Ground-state energy of soft matter in 7 dimensions with the double-Gaussian potential exp(−2r²) − 0.25 exp(−6r²)

Identical classical particles lie in 7 dimensions at mean density 1, with the pair energy v(r) = exp(−2r²) − 0.25 exp(−6r²). They may coincide. Bound e₀, the infimum of the energy per particle e over all periodic configurations, with any cell and any number of particles in it.

Bounds are rounded outwards (lower ones down, upper ones up). Unless stated otherwise, gaps come from the printed bounds.

Poisson summation gives, for any smooth and rapidly falling radial h,
e = [ĥ(0) − h(0)]/2 + ½ Σ n (v − h)(r) + ½ Σ m ĥ(k),
where n is the mean number of partners at distance r, m ≥ 0 is the Bragg intensity at |k| > 0 (1 for each reciprocal vector of a lattice), and transforms use exp(−2πik·x). The first term is Cohn and Kumar's bound if h ≤ v and ĥ ≥ 0. Numerically v̂(0) = 4.8316, and v̂ dips to −0.00073 at k = 1.39, so h = v isn't allowed. The E₇* crystal has its first Bragg shell at 1.346, and putting that at the dip would take (1.346/1.39)⁷ = 0.80 particles per site.

The best trial crystal from a wider scan, and four of its rivals, with each pair on a site costing v(0) = 0.75. Both v and e use the unrounded r, and e covers all shells, with the tail bounded.
crystal | per site | first three r (n) on other sites | v(r) | e, at most
D₇⁺ | 1 | 1.323 (64), 1.414 (84), 1.936 (448) | 0.0302, 0.0183, 0.000553 | 1.96668
E₇* | 1 | 1.287 (56), 1.486 (126), 1.966 (576) | 0.0364, 0.0121, 0.000440 | 1.96859
E₇ | 1 | 1.346 (126), 1.903 (756), 2.331 (2072) | 0.0267, 0.000713, 1.90×10⁻⁵ | 1.9726
D₇⁺ | 2 | 1.461 (128), 1.561 (168), 2.138 (896) | 0.0140, 0.00763, 0.000107 | 1.9966
E₇* | 2 | 1.421 (112), 1.641 (252), 2.17 (1152) | 0.0176, 0.00459, 8.10×10⁻⁵ | 2.0045

A certificate of degree 3. With x = 0.8πr² and y = πk²/0.8, the transform takes x, x², x³ times e⁻ˣ to 3.5 − y, 15.75 − 9y + y², 86.625 − 74.25y + 16.5y² − y³ times 0.8^(−7/2) e⁻ʸ. So
h = (0.736 + 0.2187x + 0.04472x² − 0.001377x³) e⁻ˣ has
ĥ = 0.8^(−7/2) (2.086507375 − 0.51893775y + 0.0219995y² + 0.001377y³) e⁻ʸ.
Interval arithmetic proves h ≤ v and ĥ ≥ 0. It's nearly tight at r = 1.4 (v = 0.01984, h = 0.01984) and k = 1.34 (ĥ = 7.4×10⁻⁶). With ĥ(0) = 4.5562 it gives e₀ ≥ 1.910.

Higher degrees, verified in the same way, with the best of five widths. Gaps are relative to the correlation energy, 0.4491, by which the upper bound undercuts the 2.4158 of uncorrelated particles. The shells (uncertified) are the first with a weight over 0.001 in the relaxed optimum, the cheapest n, m ≥ 0 that obey Poisson's formula to that degree. No configuration need have them.
degree | x/πr² | r (n) | k (m) | lower bound | gap | seconds (for that width)
3 | 0.8 | 1.405 (198) | 1.344 (114) | 1.9114 | 12% | 0.03
7 | 1 | 0 (0.34), 1.421 (188), 2.003 (1034) | 1.311 (147), 1.929 (1420) | 1.9547 | 2.7% | 0.05
15 | 1 | 0 (0.27), 1.414 (185), 2.045 (1369) | 1.321 (146), 1.911 (1077) | 1.95954 | 1.6% | 0.1
27 | 1 | 0 (0.26), 1.412 (183), 2.038 (1304) | 1.321 (145), 1.906 (1032) | 1.95972 | 1.5% | 0.2
41 | 1.5 | 0 (0.26), 1.412 (183), 2.037 (1302) | 1.321 (145), 1.906 (1031) | 1.95973 | 1.5% | 0.3
So 1.95973 ≤ e₀ ≤ 1.96668.

The gap, from unrounded values, shell by shell in the best trial state:
shell | n or m | share of gap
r = 1.323 | 64 | 44.1%
r = 1.414 | 84 | under 0.1%
r = 1.936 | 448 | 7.4%
k = 1.323 | 64 | under 0.1%
k = 1.414 | 84 | 41.5%
k = 1.936 | 448 | 0.5%
Farther shells supply 6.5%.

The last h also proves e₀ ≥ 2.33473ρ − 0.375 at every density ρ.